Two protons and four neutrons in the 0f7/2 shell with a delta force: bounds on the lowest I = 11, T = 1 level

Two protons and four neutrons occupy one j = 7/2 orbit, a finite basis of 16 states, as in the simplest model of ⁴⁶Ti on a ⁴⁰Ca core. In MeV,
H = −2 n₀ − 1.05 n₁ − 0.48 n₂ − 0.49 n₃ − 0.23 n₄ − 0.47 n₅ − 0.12 n₆ − 0.82 n₇,
where n_J counts the pairs of angular momentum J = 0, …, 7 (isospin 1 for even J, 0 for odd). The pair energies are those of an attractive contact force, scaled and rounded. Bound E, the lowest of the three levels with total spin I = 11 and isospin T = 1.

Bounds are rounded outwards (lower ones down, upper ones up), and the certificate's collected terms down. Gaps and percentages come from the printed numbers.

⟨H⟩ depends only on the mean n_J ≥ 0, so minimizing it under any conditions that every state obeys bounds E from below. There are 6·5/2 = 15 pairs, so E ≥ 15·(−2) = −30. Written as a sum over pairs, T² fixes Y = n₀ + n₂ + n₄ + n₆ at T(T + 1)/2 + 3·6·4/8 = 10. Likewise I² fixes X = 2 n₁ + 6 n₂ + 12 n₃ + 20 n₄ + 30 n₅ + 42 n₆ + 56 n₇ at I(I + 1) + 6·4·j(j + 1) = 132 + 378 = 510. These sum rules give −13.81, at n₀ = 95/21, n₆ = 115/21 and n₇ = 5.

The square of the rank-k multipole operator (k = 2, …, 7) can't be negative. Recoupled into pairs, it is G_k = 6 + 2 Σ R_k(J) n_J ≥ 0, with R_k(J) = −8(−1)^J{7/2 7/2 J; 7/2 7/2 k} (a 6j symbol). The isovector one (k ≥ 1) is G′_k = 18 + 2 (Σ_(J even) − 3 Σ_(J odd)) R_k(J) n_J ≥ 0. The SO(5) quasi-spin Casimir gives n₀ = [(6 − v)(16 − v)/4 + t(t + 1) − 2]/8 at seniority v and reduced isospin t. State counting allows (v, t) = (4, 1) and (6, 1), with n₀ = 3/4 and 0, so n₀ ≤ 3/4.

Of these 14 inequalities the minimum violates six. Each step imposes the violated one that raises the bound most. Only the closest runners-up are named, and bounds come from the unrounded minima.
1. Imposing n₀ ≤ 3/4 gives E ≥ −8.30, at n₀ = 3/4, n₂ = 317/72, n₆ = 349/72 and n₇ = 5. In its place, G₃ (which was −6.6) would give −11.43, G₅ (which was −4.2) would give −11.91 and G′₁ (which was −11) would give −12.10.
2. G′₁ = 18 − (126 n₀ − 354 n₁ + 102 n₂ − 234 n₃ + 46 n₄ − 18 n₅ − 42 n₆ + 294 n₇)/63 is −10.7 there. Imposing G′₁ ≥ 0 gives E ≥ −8.06, at n₀ = 3/4, n₁ ≈ 0.782, n₂ = 155/48, n₆ = 289/48 and n₇ ≈ 4.22.
3. G₃ = 6 − (462 n₀ + 286 n₁ + 22 n₂ − 186 n₃ − 202 n₄ + 6 n₅ + 238 n₆ − 98 n₇)/231 is −1.19 there. Imposing G₃ ≥ 0 gives E ≥ −7.96, at n₀ = 3/4, n₁ ≈ 0.7824, n₂ ≈ 2.684, n₄ ≈ 0.8927, n₆ ≈ 5.674 and n₇ ≈ 4.218.
Now all 14 hold. For a certificate, subtract the conditions with rounded multipliers, collect terms, and give all 15 pairs the lowest coefficient:
H ≥ H − 1.29 (3/4 − n₀) − 0.041 G′₁ − 0.0825 G₃ − 0.735 (Y − 10) − 0.00954 (X − 510)
≥ 10.0149 − 1.1980 n₀ − 1.1974 n₁ − 1.1981 n₂ − 0.8232 n₃ − 1.1981 n₄ − 0.7658 n₅ − 1.1981 n₆ − 1.1980 n₇
≥ 10.0149 − 15·1.1981 ≥ −7.96.
Leaving out one group at a time, the linear program falls to −9.25 without seniority, to −8.30 without the G′_k and to −8.06 without the odd-rank G_k, and can spare the even-rank G_k.

Trial states in this sector bound E from above. One of greatest G₂, with n_J ≈ 0.68, 0.28, 1.08, 0.56, 2.51, 1.07, 5.74, 3.09, gives E ≤ −6.73. The best I = 11, T = 1 vector in 9 determinants (5 ms), with n_J ≈ 0.73, 0.27, 1.01, 0.58, 2.43, 1.13, 5.82, 3.02, gives E ≤ −6.78. The best vector's excess of 1.18 MeV over −7.96 comes from the certificate's terms (multiplier times value in the unrounded state), led by 0.4323·1.13 for n₅ (41%), 0.041·6.88 for G′₁ (24%), 0.3749·0.582 for n₃ (18%), 0.0825·1.96 for G₃ (14%) and 1.29·0.0197 for (3/4 − n₀) (2%). The other 1% is rounding.

For O of the form a†a†a† (T1) or a†a†a (T2), the three-body terms of O†O + OO† ≥ 0 cancel, which leaves 37 matrix conditions on the n_J, of size ≤ 8. Step 3 violates 13, above all T2 at rank 1/2 and isospin 1/2. That one implies −99 n₀ − 69 n₁ + 5 n₂ + 105 n₃ + 135 n₄ + 10 n₅ − 71 n₆ + 52 n₇ ≥ 0, where step 3 has −178, and this cut alone gives −7.84. With all 37, a minimum (uncertified) has n_J ≈ 0.75, 0.53, 1.53, 0.13, 2.25, 0.75, 5.47, 3.59.
conditions | E ≥ | gap | time
sum rules | −13.81 | 374% | <1 ms
linear program | −7.96 | 63% | 1 ms
+ T1 | −7.81 | 55% | 20 ms
+ T2 | −7.33 | 29% | 40 ms
Gaps to the upper bound are shares of the 1.88 MeV spread of the pair energies. So −7.33 ≤ E ≤ −6.78 MeV, with the lower bound from the T2 row, whose own certificate isn't printed.

Nearby spins have these numbers of levels, two lower bounds and upper bound.
I | levels | linear program | + T1, T2 | E ≤
7 | 11 | −8.68 | −8.11 | −7.19
8 | 12 | −9.18 | −8.64 | −7.66
9 | 7 | −8.36 | −7.80 | −6.88
10 | 7 | −8.17 | −7.60 | −6.99
11 | 3 | −7.96 | −7.33 | −6.78
12 | 3 | −7.41 | −6.74 | −6.33
13 | 1 | −6.51 | −5.73 | −5.21
14 | 1 | −6.25 | −5.42 | −5.21
A further trial vector, of unrestricted spin, puts the lowest T = 1 level at or below −10.64. Run on all 15 possible spins, listed or not, the linear program proves that it has I = 0, the least bound among the rest being −10.45 at I = 2.